Ground-state bootstrap of a Fermi–Pasta–Ulam–Tsingou chain with fixed ends

On the whole of ℝ², with ħ = 1, H = ½(p_x² + p_y²) + V and
  V = 0.5[x² + (y − x)² + y²] + 0.25[x⁴ + (y − x)⁴ + y⁴] − (x² + y²).
Bound the ground energy E₀ on both sides.

Bounds, including derived ones, are rounded outwards (lower ones down, upper ones up). Widths and growth factors come from the printed numbers, and keep two significant digits.

Expanded, V = 0.5x⁴ − x³y + 1.5x²y² − xy³ + 0.5y⁴ − xy. The ground state is invariant under (x, y) → (−x, −y) and (x, y) → (y, x). The partial derivatives of V are
  V_x = 2x³ − 3x²y + 3xy² − y³ − y
  V_y = −x³ + 3x²y − 3xy² + 2y³ − x
Stationarity, ⟨[H, O]⟩ = 0, gives
  O = xp_x: ⟨p_x²⟩ = 2⟨x⁴⟩ − 3⟨x³y⟩ + 3⟨x²y²⟩ − ⟨xy³⟩ − ⟨xy⟩
So E₀ = ⟨ε⟩, with ε = 1.5x⁴ − 3x³y + 4.5x²y² − 3xy³ + 1.5y⁴ − 2xy.

Every state has ⟨O†O⟩ ≥ 0, and the ground state also has ⟨O†[H, O]⟩ ≥ 0, as O cannot lower its energy. For O = ∂_x + W, with a polynomial W, these are ⟨P⟩ ≥ 0 and ⟨N⟩ ≥ 0, where
  P = xV_x + W² − W_x, N = ½V_xx − 2WV_x + 0.5|∇W|², and likewise in the other variables.

From below:
  O = ∂_x + 1.2x − 0.9y: P₁ = 2x⁴ − 3x³y + 3x²y² − xy³ + 1.44x² − 3.16xy + 0.81y² − 1.2
  O = ∂_y − 0.9x + 1.2y: P₂ = −x³y + 3x²y² − 3xy³ + 2y⁴ + 0.81x² − 3.16xy + 1.44y² − 1.2
  ε − 0.5P₁ − 0.5P₂ = 0.5x⁴ − x³y + 1.5x²y² − xy³ + 0.5y⁴ − 1.125x² + 1.16xy − 1.125y² + 1.2
This equals 0.54 + vᵀGv, where the positive pivots of G's Gaussian elimination show that it is a sum of squares:
  v = (y², xy, x², 1), G = [0.5, −0.5, 0.48, −0.5625; −0.5, 0.54, −0.5, 0.58; 0.48, −0.5, 0.5, −0.5625; −0.5625, 0.58, −0.5625, 0.66], pivots ≈ 0.50, 0.040, 0.029, 0.013
Hence E₀ ≥ 0.54.

From above:
  O = ∂_x + 1.9x − 0.4y: N₃ = −7.6x⁴ + 13x³y − 13.8x²y² + 6.2xy³ − 0.8y⁴ + 3x² + 0.8xy + 0.7y² + 1.885
  O = ∂_y − 0.4x + 1.9y: N₄ = −0.8x⁴ + 6.2x³y − 13.8x²y² + 13xy³ − 7.6y⁴ + 0.7x² + 0.8xy + 3y² + 1.885
  −ε − 0.27N₃ − 0.27N₄ = 0.768x⁴ − 2.184x³y + 2.952x²y² − 2.184xy³ + 0.768y⁴ − 0.999x² + 1.568xy − 0.999y² − 1.0179
This equals −1.42 + vᵀGv:
  v = (y², xy, x², 1), G = [0.768, −1.092, 0.6, −0.4995; −1.092, 1.752, −1.092, 0.784; 0.6, −1.092, 0.768, −0.4995; −0.4995, 0.784, −0.4995, 0.4021], pivots ≈ 0.77, 0.20, 0.013, 0.016
Hence E₀ ≤ 1.42.

Give weight 1 to x and y and weight 2 to each momentum. Both conditions, for all O up to a total weight, and stationarity, for products of two such O, form a semidefinite program in the moments. Its least and greatest ⟨H⟩ bound E₀, and its duals are checked exactly. The width between the bounds is relative to the zero-point energy, E₀ − min V ≈ 1.43.

constraints | free moments | lower | upper | width | seconds
⟨V⟩ with position moments only | 5 | −0.5001 | none | — | 0.02
weight 2, without ⟨O†[H, O]⟩ ≥ 0 | 5 | 0.59 | none | — | 0.03
weight 2 (8 operators) | 5 | 0.59 | 1.28 | 0.48 | 0.05
weight 3 (16 operators) | 10 | 0.9202 | 1.015 | 0.066 | 0.05
weight 4 (30 operators) | 16 | 0.927970 | 0.9320 | 0.0028 | 0.09
weight 5 (50 operators) | 25 | 0.92803091 | 0.928045 | 9.9×10⁻⁶ | 0.2
weight 6 (80 operators) | 35 | 0.92803126 | 0.92803128 | 1.4×10⁻⁸ | 0.9

Trial states give E₀ ≤ 1.22 (Hartree product) and E₀ ≤ 0.92803127 (44 oscillator states a variable). The bootstrap's upper bound passes the first at weight 3.

With constraints left out at weight 4, each bound's distance from the opposite end of the best interval, [0.92803126, 0.92803127], grows by the factor in brackets:

restriction | lower | upper
no product of two momenta | 0.92744 (×9.7) | 0.9338 (×1.5)
no O above weight 2 mixes variables | 0.897 (×510) | 1.006 (×20)
⟨O†O⟩ only without momenta | 0.60 (×5400) | 1.013 (×21)
⟨O†[H, O]⟩ ≥ 0 only to weight 3, stationarity kept | 0.9202 (×130) | 1.015 (×22)
⟨O†O⟩ only to weight 3 | 0.9212 (×110) | 0.975 (×12)

The same constraints bound other means. The further columns are uncertified.

mean of | certified at weight 4 | a loose optimum at weight 2, without ⟨O†[H, O]⟩ ≥ 0 | Hartree product state
x² | [0.5468, 0.5541] | 0.87 | 0.45
xy | [0.3220, 0.3297] | 0.63 | 0.16
x⁴ | [0.763, 0.776] | 1.00 | 0.52
p_x² | [0.7267, 0.7305] | 0.60 | 0.86

The covariance of x and y is in [0.3220, 0.3297], so they are correlated. O = x + y − 0.04x³ − 0.07x²y − 0.07xy² − 0.04y³ has zero mean, ⟨O[H, O]⟩ ≤ 0.7546 and ⟨O²⟩ ≥ 1.3481, so E₁ − E₀ ≤ 0.560 (diagonalization gives 0.548). The harmonic approximation min V + ½Σω, with min V ≈ −0.5 and ω ≈ 1.41, 2, gives 1.205, which is provably too high.